Building the Kantorovich potential of five electrons on 9 sites of a simple cubic lattice

A finite lattice model has five electrons, at most one per site. The sites are A (1,1,0), B (0,0,1), C (1,0,1), D (2,0,1), E (1,2,1), F (0,0,2), G (1,0,2), H (1,1,2), J (1,2,2). The Coulomb pair energy 36/r is rounded to w = 36, 25, 21, 18, 16, 15 at squared distances r² = 1, 2, 3, 4, 5, 6. The mean occupations are ρ = A 0.4, B 0.35, C 0.4, D 0.35, E 0.9, F 0.35, G 0.4, H 0.9, J 0.95. A plan is a mixture of configurations (lists of occupied sites) with these means, and V is the least mean repulsion of any plan. No quantum state with these occupations has less.

The pair energies are
   B  C  D  E  F  G  H  J
A 21 25 21 25 15 16 18 16
B    36 18 16 36 25 21 15
C       36 18 25 36 25 16
D          16 16 25 21 15
E             15 16 25 36
F                36 25 16
G                   36 18
H                      36

Given any potential u on the sites, call a configuration's repulsion minus its sum of u its net energy. If c is the lowest of the 126 net energies, averaging gives V ≥ c + Σ u_i ρ_i. Start from u = 0. The lowest configuration is ABDFJ, so V ≥ c = 21 + 21 + 15 + 16 + 18 + 36 + 15 + 16 + 15 + 16 = 189.

If every lowest configuration has at most k electrons in a set S, but ρ(S) > k, raising u on S by δ gains δ(ρ(S) − k), until a fuller configuration ties. Each step scans many sets for an S with a large gain. It lists the configurations that are lowest, then one that ties with them soonest and its present net energy. A site written twice counts double, and is raised by 2δ.
1. S = BCEHJ has ρ = 3.5 but gets 2 from ABDFJ. ABDEJ has 3 there, at 199, so δ = 10. Now u = (0, 10, 10, 0, 10, 0, 0, 10, 10), c = 169, V ≥ 204.
2. S = EFGHJ has ρ = 3.5 but gets at most 3 from ABDEJ, ABDFJ, BDEFJ. AEFGJ has 4 there, at 209 − 10 − 10 = 189, so δ = 20. Now u = (0, 10, 10, 0, 30, 20, 20, 30, 30), c = 109, V ≥ 214.
3. S = ACH has ρ = 1.7 but gets at most 1 from AEFGJ, BDEFJ, DEFGJ. ACEFJ has 2 there, at 207 − 10 − 30 − 20 − 30 = 117, so δ = 8. Now u = (8, 10, 18, 0, 30, 20, 20, 38, 30), c = 101, V ≥ 219.6.
4. S = ACDEGHJ has ρ = 4.3 but gets 4 from ACEFJ, ADEFH, AEFGJ, AEFHJ, CEFHJ. ACEGJ has 5 there, at 222 − 8 − 18 − 30 − 20 − 30 = 116, so δ = 15. Now u = (23, 10, 33, 15, 45, 20, 35, 53, 45), c = 41, V ≥ 224.1.
5. S = BCDGHJ has ρ = 3.35 but gets at most 3 from ACEFJ, ACEGJ, ACEHJ, ADEFH, ADEGJ, AEFGJ, AEFHJ, AEGHJ, CEFHJ. BDEGJ has 4 there, at 200 − 10 − 15 − 45 − 35 − 45 = 50, so δ = 9. Now u = (23, 19, 42, 24, 45, 20, 44, 62, 54), c = 14, V ≥ 227.25.
6. S = ABDFH has ρ = 2.35 but gets at most 2 from ACEGJ, ACEHJ, ADEGJ, AEGHJ, BDEGJ, CEFHJ. ADFHJ has 4 there, at 199 − 23 − 24 − 20 − 62 − 54 = 16, so δ = 2/2 = 1. Now u = (24, 20, 42, 25, 45, 21, 44, 63, 54), c = 12, V ≥ 227.6.
7. S = ABCDEFGH has ρ = 4.05 but gets 4 from ACEHJ, ADEGJ, ADFHJ, ADGHJ, AEGHJ, BDEGJ, BDEHJ, CEFHJ. ADEGH has 5 there, at 219 − 24 − 25 − 45 − 44 − 63 = 18, so δ = 6. Now u = (30, 26, 48, 31, 51, 27, 50, 69, 54), c = −12, V ≥ 227.9.
8. S = BCGH has ρ = 2.05 but gets at most 2 from ACEHJ, ADEGH, ADEGJ, ADFHJ, ADGHJ, AEGHJ, BDEGJ, BDEHJ, CEFHJ. CEGHJ has 3 there, at 262 − 48 − 51 − 50 − 69 − 54 = −10, so δ = 2. Now u = (30, 28, 50, 31, 51, 27, 52, 71, 54), c = −16, V ≥ 228.
9. S = ABF has ρ = 1.1 but gets at most 1 from ACEHJ, ADEGH, ADGHJ, AEGHJ, BDEGJ, BDEHJ, CEFHJ, CEGHJ. ACFHJ has 2 there, at 217 − 30 − 50 − 27 − 71 − 54 = −15, so δ = 1. Now u = (31, 29, 50, 31, 51, 28, 52, 71, 54), c = −17, V ≥ 228.1.
10. S = BCGH has ρ = 2.05 but gets 2 from ACEHJ, ACFHJ, ADEGH, ADGHJ, AEGHJ, BDEGJ, BDEHJ, CEFHJ. ACGHJ has 3 there, at 242 − 31 − 50 − 52 − 71 − 54 = −16, so δ = 1. Now u = (31, 30, 51, 31, 51, 28, 53, 72, 54), c = −19, V ≥ 228.15.
11. S = ABBCEFGH has ρ = 4.05 but gets at most 4 from ACEHJ, ACFHJ, ACGHJ, ADEGH, ADGHJ, AEGHJ, BDEGJ, BDEHJ, CEFHJ, CEGHJ. ABEGH has 6 there, at 219 − 31 − 30 − 51 − 53 − 72 = −18, so δ = 1/2 = 0.5. Now u = (31.5, 31, 51.5, 31, 51.5, 28.5, 53.5, 72.5, 54), c = −21, V ≥ 228.175.

The lowest configurations can now be mixed into ρ, and such a plan attains the bound:
probability | configuration | repulsion | sum of u
0.25 | CEFHJ | 18 + 25 + 25 + 16 + 15 + 25 + 36 + 25 + 16 + 36 = 237 | 258
0.225 | AEGHJ | 25 + 16 + 18 + 16 + 16 + 25 + 36 + 36 + 18 + 36 = 242 | 263
0.225 | BDEHJ | 18 + 16 + 21 + 15 + 16 + 21 + 15 + 25 + 36 + 36 = 219 | 240
0.1 | ACFHJ | 25 + 15 + 18 + 16 + 25 + 25 + 16 + 25 + 16 + 36 = 217 | 238
0.1 | BDEGJ | 18 + 16 + 25 + 15 + 16 + 25 + 15 + 16 + 36 + 18 = 200 | 221
0.025 | ABEGH | 21 + 25 + 16 + 18 + 16 + 25 + 21 + 16 + 25 + 36 = 219 | 240
0.025 | ACEHJ | 25 + 25 + 18 + 16 + 18 + 25 + 16 + 25 + 36 + 36 = 240 | 261
0.025 | ADEGH | 21 + 25 + 16 + 18 + 16 + 25 + 21 + 16 + 25 + 36 = 219 | 240
0.025 | CEGHJ | 18 + 36 + 25 + 16 + 16 + 25 + 36 + 36 + 18 + 36 = 262 | 283
Hence V = 0.25·237 + 0.225·242 + 0.225·219 + 0.1·217 + 0.1·200 + 0.025·219 + 0.025·240 + 0.025·219 + 0.025·262 = 228.175, which is 28.02 below the mean field, Σ_{i<j} w_ij ρ_i ρ_j = 256.19. Relative to that 28.02, the gap was 140% initially, 31% after step 3, 2.1% after step 6, 0.27% after step 9 and 0.089% after step 10.

Other starting points would have given:
trial potential | u, rounded | lowest | V ≥ | gap
the Hartree potential Σ_{j≠i} w_ij ρ_j | 90, 99, 112, 92, 97, 100, 115, 112, 101 | ABDGJ | 205.7 | 80%
the Fermi–Amaldi potential, 4/5 of Σ_{j≠i} w_ij ρ_j | 72, 79, 90, 74, 77, 80, 92, 89, 81 | ABDGJ | 201.5 | 95%
the potential of ρ less the one unit of charge nearest the site (its own first) | 75, 76, 91, 72, 93, 76, 93, 108, 99 | BDEGJ | 223.95 | 15%